The mixture A₂B in a three-dimensional trap, with Gaussian forces

Two bosons A of mass 2 and one particle B of mass 1 move in ℝ³, each with p²/2m + ½mx² (ħ = ω = 1). A pair at distance r has V = −0.5 exp(−r²/2.25) for AA and V = exp(−r²/2.25) for AB. E is the ground-state energy.

Bounds, including those on the pairs' levels, are rounded outwards (lower ones down, upper ones up). The gap and percentages come from the printed numbers.

The total mass is 4 + 1 = 5. Post's identity makes H − 3/2 a sum of pair terms ½wp² + ½kr² + V, with k = mm′/5 and w = (m + m′)²/(5mm′). Bazley's projection certifies their levels.
pair | number | k | w | √(wk) | first order | level ≥
AA | 1 | 4/5 | 4/5 | 0.8000 | 1.2000 − 0.2880 | 0.9044
AB | 2 | 2/5 | 9/10 | 0.6000 | 0.9000 + 0.4648 | 1.3143
So E ≥ 1.5 + 0.9044 + 2 × 1.3143 = 5.0330.

The internal kinetic energy of A₂ can be reshared, since any normalized mix of pᵢ − P/N, pⱼ − P′/N′ and two species' relative momentum is conjugate to r, with P and P′ their total momenta. A share s from N bosons of total mass M gives like pairs w = 4s/M, and n unlike pairs √w = Σ√(s(N − 1)²/Mn) + √((M + M′)²/5MM′n). A gives 0.9 (was 4/5) to AA and 0.1 (was 1/5) to AB (0.22 s to optimize).
pair | w, rounded down | √(wk) | first order | level ≥
AA | 0.9 × 1 ≥ 0.90000 | 0.8485 | 1.2728 − 0.2801 | 0.9853
AB | [√(0.1 × 1/8) + √(5/8)]² ≥ 0.81427 | 0.5707 | 0.8561 + 0.4787 | 1.2817
Now E ≥ 1.5 + 0.9853 + 2 × 1.2817 = 5.0487.

From above take exp(−½Σar²), with a = 0.9 for AA and 0.29 for AB. A pair has ⟨r²⟩ = (3/2)R and ⟨exp(−r²/2.25)⟩ = (1 + R/2.25)^(−3/2), where R is its resistance in a network of conductances a. Modes within A have stiffness 2 × 0.9 + 1 × 0.29 = 2.09. Energies are rounded up.
pair | R | (3/4)a(1/m + 1/m′) | (3/4)kR | ⟨V⟩ | all such pairs
AA | 2/2.09 ≈ 0.95694 | 0.67500 | 0.57417 | −0.29383 | 0.95534
AB | (1/2)/2.09 + 1/0.5800 ≈ 1.9634 | 0.32625 | 0.58902 | 0.39024 | 2.61102
With the centre of mass, E ≤ 5.0664.

So 5.0487 ≤ E ≤ 5.0664. The gap 0.0177 is 1.7% of the trial state's Σ|⟨V⟩| = 1.07, and resharing closed 47% of Post's. Gaussians of the unrounded widths overshoot the reshared levels by totals of 0.0004 for AA and 0.0172 for AB, leaving 0.0001 for the trial state's extra kinetic energy and rounding. Repulsion wins, as E is above the free 4.5.

Changing only AB gives:
V for AB | A's share to AB | Post | reshared | upper
−exp(−r²/2.25) | 0.26 | 3.185 | 3.190 | 3.197
0.5 exp(−r²/2.25) | 0.13 | 4.644 | 4.651 | 4.656
2 exp(−r²/2.25) | 0.072 | 5.659 | 5.687 | 5.783